Heat-bath dynamics of sequences of 4 letters with forbidden neighbours

Each site of an infinite chain holds one of a, b, c, d. There may be no string bd, cd, db or dc. All allowed configurations have equal weight. At rate 1 each site is redrawn given all the others. Bound the generator's gap Δ in equilibrium.

All bounds are rounded outwards (lower ones down, upper ones up). The percentage width comes from the printed bounds, as does the percentage after “at least”, which is rounded down.

Minus the generator is H = Σhᵢ, with projectors hᵢ = 1 − (conditional average over site i). In each context, with a dot for that site, the odds of a:b:c:d are
1:1:1:1 in a·a
1:1:1:0 in a·b a·c b·a b·b b·c c·a c·b c·c
1:0:0:1 in a·d d·a d·d
Elsewhere its value is forced.
The moves connect all fillings of 2 or more sites, so only constants are invariant.

Path coupling gives Δ ≥ κ if a one-site difference between two copies always heals faster, by κ, than it spreads. The same update rule extends to forbidden configurations, so the copies may pass through those. The difference heals at rate 1, and spreads at the total variation by which it shifts a neighbour's law. When the site beyond is a, b, c, d, that is:
difference | either side | worst total
a/b | 1/4, 0, 0, 1/2 | 1
a/c | 1/4, 0, 0, 1/2 | 1
a/d | 1/2, 2/3, 2/3, 0 | 4/3
b/c | 0, 0, 0, 0 | 0
b/d | 2/3, 2/3, 2/3, 1/2 | 4/3
c/d | 2/3, 2/3, 2/3, 1/2 | 4/3
So κ = 1 − 4/3 = −1/3, which fails.

H² is H plus anticommutators, and only nearby ones can be negative. They obey {hᵢ,hⱼ} ≥ −c(hᵢ + hⱼ), with c the largest canonical correlation below 1 between the two sites, given the rest. The leading cases, one for each nonzero value:
context | joint weights | c²
a··a | [[1,1,1,1], [1,1,1,0], [1,1,1,0], [1,0,0,1]] | 144x² − 49x + 1 = 0, x = (49 + 5√73)/288
a··b | [[1,1,1,0], [1,1,1,0], [1,1,1,0], [1,0,0,0]] | 1/6
a··d | [[1,0,0,1], [1,0,0,0], [1,0,0,0], [1,0,0,1]] | 1/4
b··d | [[1,0,0,1], [1,0,0,0], [1,0,0,0], [0,0,0,0]] | 1/3
So c ≤ 0.578: H² ≥ (1 − 2c)H has coefficient −0.156 and fails.

The transfer matrix on a, b, c, d is [[1,1,1,1], [1,1,1,0], [1,1,1,0], [1,0,0,1]]. From x(x³ − 4x² + 2x + 2) = 0 its top eigenvalue is 3.170, with eigenvector (1, 0.8546, 0.8546, 0.4608). Unrounded, these give P(aa) = 0.118, P(ab) = 0.101, P(ac) = 0.101, P(ad) = 0.0544, P(ba) = 0.101, P(bb) = 0.0862, P(bc) = 0.0862, P(ca) = 0.101, P(cb) = 0.0862, P(cc) = 0.0862, P(da) = 0.0544, P(dd) = 0.0251, which add up to 1 before rounding.

Upper bounds. A test function Σₓe^(ikx)uₓ gives Δ ≤ f/S, its Dirichlet form over its variance, per site. Below, [w] is 1 where the string w occurs and 0 elsewhere. For u = [d] at k = 0, f sums probability × rate × |change|² over one direction of each move that contributes: a(d→a)a 0.03722 × 1/4 × 1; a(d→a)d 0.01715 × 1/2 × 1; a(d→b)a 0.03722 × 1/4 × 1; a(d→c)a 0.03722 × 1/4 × 1; d(d→a) 0.02506 × 1/2 × 1. S is the Fourier sum of the covariances at all distances, and both come from unrounded values. The best few distinct bounds from each length of string, with k the best multiple of π/2 or π/3 for each u:
u | mean | covariance at distance 0, 1, … | k | S | f | Δ ≤
[a] | 0.374 | 0.234, −0.0219, 0.00896 | π | 0.295 | 0.206 | 0.699
[d] | 0.0794 | 0.0731, 0.0187, 0.00950 | 0 | 0.1422 | 0.04902 | 0.345
[a] − [d] | 0.295 | 0.367, −0.0525, 0.00927 | π | 0.4927 | 0.3162 | 0.642
[b] − [d] | 0.194 | 0.315, 0.0737, 0.0305 | 0 | 0.567 | 0.253 | 0.447
[ad] | 0.0544 | 0.0514, −0.00296, 0.00245 | 0 | 0.05222 | 0.03187 | 0.611
[dd] | 0.0251 | 0.0244, 0.00728, 0.00187 | 0 | 0.0459 | 0.0330 | 0.719
Optimizing u on 2, 3, 4, 5 sites (8, 26, 82, 260 parameters, 0.2 s) gives Δ ≤ 0.267, 0.250, 0.249, 0.249 at k = 0.

Lower bounds. Let εₘ be the least nonzero level of m consecutive terms with the worst fixed boundary. Terms more than 1 apart commute, so their products are ≥ 0, and ‖h‖ ≤ 1. Squaring the block and adding its translates, as Knabe did, then gives Δ ≥ (mεₘ − 1)/(m − 1). Gosset and Mozgunov's weights j(m + 1 − j) on the terms give (35/32)(ε₅ − 1/7) at m = 5. A semidefinite program also finds a γ for which H² − γH splits into positive m-term pieces and positive distant products, so Δ ≥ γ.
m | largest matrix | εₘ ≥ | that boundary | Knabe | Gosset–Mozgunov | unknowns in the program | γ | seconds
2 | 12 | 0.4226 | b…d | none | none | 33 | fails (≈ −0.14) | 0.03
3 | 38 | 0.3448 | a…a | 0.0172 | 0.0622 | 450 | 0.193 | 0.2
4 | 120 | 0.3034 | a…d | 0.0712 | 0.123 | 4914 | 0.234 | 20
5 | 380 | 0.2769 | d…d | 0.0961 | 0.146 | – | not run | 0.4

So 0.234 ≤ Δ ≤ 0.249, a width of 6.0% of the upper bound. The level ε₅ exceeds Δ by at least 11%.